Two coupled potential curves

(a) A particle on the line with two internal states has H = −d²/dx² + [[V₁, C], [C, V₂]] (ħ²/2m = 1), with V₁ = x², V₂ = 9x² − 4x + 2 and C = x/2. Enclose its lowest energy E₀.
(b) As in (a), with C = x.

Bounds are rounded outwards (lower ones down, upper ones up). Gaps and percentages come from the rounded numbers as printed.

(a) Each channel obeys −d²/dx² ≥ W′ − W² with a W of its own. So with Uᵢ = Vᵢ + Wᵢ′ − Wᵢ², H ≥ E if U₁ > E and (U₁ − E)(U₂ − E) ≥ C² everywhere.

Take W₁ = W₂ = x, and E = 19/20. Then
  U₁ − E = 1/20
  U₂ − E = 8x² − 4x + 41/20
  (U₁ − E)(U₂ − E) − C² = 3x²/20 − x/5 + 41/400 = (3/20)(x − 2/3)² + 43/1200
so E₀ ≥ 19/20 = 0.95.

Upper bound. Put exp(−a(x − bᵢ)²/2) in channel i, with overlap exp(−a(b₁ − b₂)²/4). For a = 1, b₁ = 0 and b₂ = 1, the channels' energies are 1/2 + 1/2 = 1 and 1/2 + 9/2 + 7 = 12, and their coupling is e^(−1/4)/4. So E₀ ≤ 13/2 − √((11/2)² + e^(−1/2)/16) < 0.997.

So 0.950 ≤ E₀ ≤ 0.997, a gap of 4.8% of the height above the lower adiabatic curve's minimum (0.989). Numerically (uncertified) E₀ ≈ 0.9889. On the same scale the lower bound misses it by 3.9%, and the upper by 0.82%.

(b) Take W₁ = 11x/12 − 1/48 and W₂ = 3x/2 − 7/12, and E = 7/8. Then
  U₁ − E = 23x²/144 + 11x/288 + 95/2304 = (23/144)(x + 11/92)² + 43/1104
  U₂ − E = 27x²/4 − 9x/4 + 329/144
  (U₁ − E)(U₂ − E) − C² = 69x⁴/64 − 13x³/128 − 36719x²/82944 − 457x/82944 + 31255/331776 = (x − 1/2)²[(69/64)(x + 125/276)² + 39337/953856] + (1/512)(x + 88/27)² + 5869/746496
so E₀ ≥ 7/8 = 0.875.

For a = 1, b₁ = 0 and b₂ = 1, the channels' energies are 1/2 + 1/2 = 1 and 1/2 + 9/2 + 7 = 12, and their coupling is e^(−1/4)/2. So E₀ ≤ 13/2 − √((11/2)² + e^(−1/2)/4) < 0.987.

So 0.875 ≤ E₀ ≤ 0.987, a gap of 12% of the height above the lower adiabatic curve's minimum (0.955). Numerically (uncertified) E₀ ≈ 0.9553. On the same scale the lower bound misses it by 8.4%, and the upper by 3.3%.